Entropy of the three-colouring problem on the square lattice

The infinite square lattice has a site at each integer (x,y). Bonds join sites that differ by (1,0) or (0,1). Each site has one of the colours a, b, c, and δᵢⱼ is 1 for equal colours and 0 otherwise. The Boltzmann weight has a factor (1 − δᵢⱼ) for each bond. Z sums these weights on a box of N sites with free boundaries. Bound p = lim (ln Z)/N, the entropy per site.

Bounds are rounded outwards (lower ones down, upper ones up), and the gaps between them come from the printed numbers.

Label sublattices by x + y mod 2, and give the states a, b, c independent probabilities (0, 1, 0) on sublattice 0; (1/2, 0, 1/2) on sublattice 1, which breaks no exclusion. No state has an entropy above p, so p ≥ 0.3465.

Order the sites by y, then x, and write the weight as a product of one factor W per site, which depends on that site and on a few earlier ones, its shield. Summing over the last site turns its W into a number R(shield), and so on backwards, so each site multiplies Z by between min R and max R. Moving a positive factor from some sites in one W to their translates in another leaves p unchanged, and can make R more even. Site 0 is the origin, and its shield is the first k of 1, 2, … = (−1,0), (0,−1), (1,−1), (2,−1), (3,−1), (−2,0), (4,−1), (−3,0), (5,−1), (−4,0), (6,−1), (−5,0), (7,−1). Shield states are listed up to permuting the colours. States that break an exclusion within the shield cannot occur, and are left out.

With nothing moved, only the sites that interact with site 0 matter.
W = (1 − δ₀₁)(1 − δ₀₂), so R(aa) = 2, R(ab) = 1.
Hence 1 ≤ e^p ≤ 2, and 0.000 ≤ p ≤ 0.694.

At k = 3, move factors from 1,2 to 0,3.
With the exclusion already obeyed on 2–3, W = (1 − δ₀₁)(1 − δ₀₂) · (3/2)^(δ₀₃ − δ₁₂), so R(aab) = 1 + 2/3 = 5/3, R(aba) = 1, R(abc) = 3/2.
Hence 1 ≤ e^p ≤ 5/3, and 0.000 ≤ p ≤ 0.511.

Next, arbitrary moved factors are optimized for each side separately, the lower one by a local search. The upper bound is then the Markov entropy decomposition, which replaces the entropy per site by that of a site given its shield. Gaps are relative to Δ ≈ 0.393, the midpoint of the best bounds.
k | shield states | p ≥ | p ≤ | gap/Δ | time
2 | 2 | 0.000 | 0.694 | 177% | 0.07 s
3 | 3 | 0.000 | 0.482 | 123% | 0.07 s
4 | 6 | 0.000 | 0.482 | 123% | 0.07 s
5 | 12 | 0.000 | 0.482 | 123% | 0.07 s
7 | 48 | 0.000 | 0.455 | 116% | 0.09 s
9 | 192 | 0.000 | 0.447 | 114% | 0.1 s
11 | 768 | 0.000 | 0.443 | 113% | 0.9 s
13 | 3,072 | 0.000 | 0.440 | 112% | 10 s

Adding (1,−1) at k = 3 divides the gap by 1.4, while adding (2,−1) at k = 4 doesn't change it to the digits shown. The local search found no better lower bound with the larger shields, to the digits shown. No lower bound in the table beats the product state's, so the result is 0.3465 ≤ p ≤ 0.440. The Bethe approximation, 0.4061, is not excluded by the bounds. At k = 9, the upper bound is 0.694 with nothing moved, no better with one-site factors, 0.452 with pairs, 0.448 with triples and 0.447 with four-site factors, as with all factors.